Is there a gap in a qubit chain with the moves 0011 ↔ 1010 and 0111 ↔ 1101?

Each site of an infinite chain has the states |0⟩, |1⟩, and H = Σhᵢ, where hᵢ acts on 4 consecutive sites as P₁ + P₂ + P₃, with orthogonal projectors on
P₁: |0011⟩ − 2|1010⟩
P₂: |0111⟩ − 2|1101⟩
P₃: the span of |0101⟩, |1000⟩, |1001⟩
Bound Δ, the infimum of the positive spectrum over all finite defects and domain walls between zero-energy states.

All bounds are rounded outwards (lower ones down, upper ones up). The percentage width comes from the printed bounds, as does the percentage after “at least”, which is rounded down.

The moves conserve the count N(1). Up to period 3, the repeating patterns on which no term acts are 0 and 1.

Upper bounds. H maps a finite defect in such patterns only to other shapes and positions of it, and any positive level among these is at least Δ (z is the Bloch phase per step, tried at ±1). A search of hundreds of defects for low levels gave these examples:
- …000 11 000… and …000 101 000… form a closed class, which stays in place. On it 5H = [[6,−2], [−2,14]]. Here the lowest level is (10 − 2√5)/5 ≤ 1.106.
- …111 000… cannot move. On it H = 1.
- …111 0 111… only hops, in steps of 2. On it 5H = 5 − 2z − 2z⁻¹. At z = 1 this is 1/5.
- …000 111… reaches more than 1000 shapes. Keeping 3, 10, 40, 200, 1000 of them, always adding the narrowest neighbour (widths up to 4, 6, 8, 11, 13), and minimizing ⟨H²⟩/⟨H⟩, which ignores zero modes, gives Δ ≤ 0.390, 0.207, 0.159, 0.1478, 0.1468.

On 5 sites, h₁+h₂ splits the strings on which it acts into connected classes:
00011 01010: [[1,−2], [−2,9]]/5, characteristic polynomial 5x² − 10x + 1, eigenvalues (5 − 2√5)/5, (5 + 2√5)/5
00101 (and 8 more with this spectrum): 1
00110 10100 (and 2 more with this spectrum): [[1,−2], [−2,4]]/5, eigenvalues 0, 1
00111 01101 10101 (and 1 more with this spectrum): [[2,−2,−2], [−2,4,0], [−2,0,9]]/5, characteristic polynomial (x − 1)(25x² − 50x + 4), eigenvalues (5 − √21)/5, 1, (5 + √21)/5

On 7 sites, h₁+h₂+h₃+h₄ has these lowest classes:
0000011 0001010 (and 1 more with this spectrum): [[1,−2], [−2,9]]/5, characteristic polynomial 5x² − 10x + 1, eigenvalues (5 − 2√5)/5, (5 + 2√5)/5
0000111 0001101 0010101 0101001: [[2,−2,−2,0], [−2,5,0,−2], [−2,0,14,0], [0,−2,0,14]]/5, characteristic polynomial (5x² − 15x + 2)(5x² − 20x + 16), eigenvalues (15 − √185)/10, (10 − 2√5)/5, (15 + √185)/10, (10 + 2√5)/5
the 11 strings connected to 0001111: eigenvalues 0.134, 0.831, 0.930, 1.08, …
0011110 0110110 1010110 (and 1 more with this spectrum): [[2,−2,−2], [−2,4,0], [−2,0,9]]/5, characteristic polynomial (x − 1)(25x² − 50x + 4), eigenvalues (5 − √21)/5, 1, (5 + √21)/5
0011111 0110111 0111101 1010111 1011101 1100111 1101101 1110101: [[2,−2,0,−2,0,0,0,0], [−2,5,−2,0,0,0,0,0], [0,−2,5,0,0,0,−2,0], [−2,0,0,10,−2,0,0,0], [0,0,0,−2,5,0,0,−2], [0,0,0,0,0,7,−2,−2], [0,0,−2,0,0,−2,8,0], [0,0,0,0,−2,−2,0,13]]/5, eigenvalues 0.0837, 0.605, 0.775, 1.09, …
0111110 1101110 1110011 1111010: [[1,−2,0,0], [−2,5,0,−2], [0,0,6,−2], [0,−2,−2,8]]/5, characteristic polynomial 125x⁴ − 500x³ + 625x² − 250x + 4, eigenvalues 0.0167, 0.818, 1.18, 1.98

Lower bounds. Let εₘ be the least nonzero level of m consecutive terms with open ends. Terms more than 3 apart commute, so their products are ≥ 0, and ‖h‖ ≤ 1. Squaring the block and adding its translates, as Knabe did, then gives Δ ≥ (mεₘ − 3²)/(m − 3), which no length below makes positive. More flexibly, a semidefinite program makes Σᵢⱼhᵢhⱼ/(m − |i − j|) − γΣhᵢ/m + Y⊗1 − 1⊗Y ≥ 0 on the block, where Y acts on the excited states of m − 1 terms, within each class of strings that they connect. Over all translates Y cancels and only distant products are missing, so H² ≥ γH and Δ ≥ γ.
m | largest matrix | εₘ ≥ | in the class of | unknowns in Y | γ | seconds
4 | 11 | 0.0166 | 0111110 | 92 | 0.0868 | 0.3
5 | 20 | 0.0166 | 01111100 | 309 | 0.135 | 0.6
6 | 39 | 0.00385 | 011111110 | 1083 | 0.1433 | 2
7 | 73 | 0.00385 | 0111111100 | 3931 | 0.1455 | 13
8 | 140 | 0.000937 | 01111111110 | – | not run | 0.2
9 | 263 | 0.000937 | 011111111100 | – | not run | 0.5

What mattered at m = 6. Each version of that inequality is limited by a worst block state (uncertified), whose products at distance 0, 1, … add up to about the best γ, in units of its energy. With Y = 0 it has 3, ≈0, 15, ≈0, 47, 35% of its energy on successive terms, whereas Y forces equal shares.
version | % of its energy in the leading parts of h | products by distance | γ
Y = 0 | P₂: 59, P₁: 35, P₃: 6 | 1.000, −0.877, −0.384, ≈0, ≈0, ≈0 | none
no products beyond distance 3 | P₁: 66, P₃: 27, P₂: 7 | 1.000, −0.941, 0.124, −0.080 | 0.102
full | P₁: 68, P₃: 28, P₂: 4 | 1.000, −0.976, 0.129, −0.035, 0.022, 0.004 | 0.1433

So 0.1455 ≤ Δ ≤ 0.1468, a width of 0.89% of the upper bound. The level ε₉ ≤ 0.000938, with <1, <1, 1, 1, 5, 5, 24, 44, 20% of its energy on successive terms (averaged over its degenerate states), lies at least 99% below Δ: the ends put it inside the bulk gap.